Ground-state energy in 3 dimensions of matter with the Riesz repulsion 1/r⁹

Identical classical particles lie in 3 dimensions at mean density 1, with the pair energy v(r) = 1/r⁹. Bound e₀, the infimum of the energy per particle e over all periodic configurations, with any cell and any number of particles in it.

Bounds are rounded outwards (lower ones down, upper ones up). Gaps come from the printed bounds, and shares of the slack are rounded so that they add up.

The potential is a mixture of Gaussians, v = ∫ exp(−τr²) dμ with dμ = τ^(7/2) dτ/Γ(9/2). Each is positive and has a positive transform, so it contributes at least the larger of 0 and [(π/τ)^(3/2) − 1]/2. So split v at τ = π into the narrow part s = Γ(9/2, πr²)/(Γ(9/2) r⁹) and the wide part w, with ŵ(k) = ∫₀^π (π/τ)^(3/2) exp(−π²k²/τ) dμ. Poisson summation gives
e = b + ½ Σ n s(r) + ½ Σ m ŵ(k),
where n is the mean number of partners at distance r, m ≥ 0 is the Bragg intensity at |k| > 0 (1 for each reciprocal vector of a lattice), and transforms use exp(−2πik·x). Both sums are nonnegative, as in Onsager's argument, so e₀ ≥ b = [ŵ(0) − w(0)]/2 ≈ (4.94776 − 3.29851)/2, which rounds down to 0.82462.

Crystals, with both sums taken over all shells and their tails bounded:
crystal | first two r (n) | ½ Σ n s | first two k (m) | ½ Σ m ŵ | e, at most
fcc | 1.122 (12), 1.587 (6) | 1.15448 | 1.091 (8), 1.26 (6) | 0.22929 | 2.2084
ideal hcp | 1.122 (12), 1.587 (6) | 1.1545 | 1.029 (1.5), 1.091 (2) | 0.2294 | 2.2086
bcc | 1.091 (8), 1.26 (6) | 1.2044 | 1.122 (12), 1.587 (6) | 0.2278 | 2.2569
A15 | 1 (1.5), 1.118 (6) | 1.3305 | 1 (1.5), 1.118 (6) | 0.2381 | 2.3933
simple cubic | 1 (6), 1.414 (12) | 2.1832 | 1 (6), 1.414 (12) | 0.3066 | 3.3145
diamond | 0.866 (4), 1.414 (12) | 6.3184 | 0.866 (4), 1.414 (12) | 0.5032 | 7.6463

The sums can't both be small. For any radial Schwartz function g, Σ n g(r) − Σ m ĝ(k) = ĝ(0) − g(0), so g ≤ s and ĝ ≥ −ŵ give Cohn and Kumar's bound e₀ ≥ b + [ĝ(0) − g(0)]/2. One shell, the same in r and k, satisfies this identity for every cubic in x = πr² times e⁻ˣ if 8x² − 42x + 35 = 0 and n = m = eˣ/((4/3)x − 1). The larger root is x = 4.211, so r = 1.1578 and n = 14.61. A cubic can thus gain at most (14.61/2)(0.1317 + 0.02829), which rounds up to 1.17. With x = πr² and y = πk², the transform takes x, x², x³ times e⁻ˣ to 1.5 − y, 3.75 − 5y + y², 13.125 − 26.25y + 10.5y² − y³ times e⁻ʸ. So
g = (4.61 + 1.15x + 1.1x² − 0.27x³) e⁻ˣ has
ĝ = (6.91625 + 0.4375y − 1.735y² + 0.27y³) e⁻ʸ.
Interval arithmetic proves both inequalities for this pair, which gains 1.153125: e₀ ≥ 1.97.

Optimized polynomials, verified in the same way. Gaps are relative to the upper bound. The shells (uncertified) are the first with a weight over 0.001 in the relaxed optimum, the cheapest n, m ≥ 0 that obey Poisson's formula to that degree. No configuration need have them.
degree | r (n) | k (m) | lower bound | gap | seconds
3 | 1.158 (14.6) | 1.158 (14.6) | 1.993 | 9.8% | 0.3
7 | 1.144 (13.5), 1.918 (33.5) | 1.144 (13.5), 1.918 (33.5) | 2.075 | 6.0% | 0.6
11 | 1.142 (13.4), 1.886 (27.8) | 1.142 (13.4), 1.886 (27.8) | 2.082 | 5.7% | 0.5
19 | 1.142 (13.4), 1.871 (25) | 1.142 (13.4), 1.871 (25) | 2.085 | 5.6% | 0.3
31 | 1.142 (13.4), 1.871 (24.9) | 1.142 (13.4), 1.871 (24.9) | 2.0854 | 5.6% | 0.5
So 2.0854 ≤ e₀ ≤ 2.2084.

On the fcc crystal, the slack n (s − g)/2 or m (ŵ + ĝ)/2 of the last g is shared as 8.6% at r = 1.122, 30.6% at r = 1.587, 1.1% at r = 1.944, 21.3% at k = 1.091, 33.8% at k = 1.26, 2.5% at k = 1.782 and 2.1% farther out.

With the g of degree 31, Σ n (s − g) is at most twice the gap of 0.1230 in any configuration at least as good as the best crystal here. For r ≤ 0.9, s − g ≥ 1.2, so a particle averages at most 0.21 partners there, where an ideal gas has 3.1.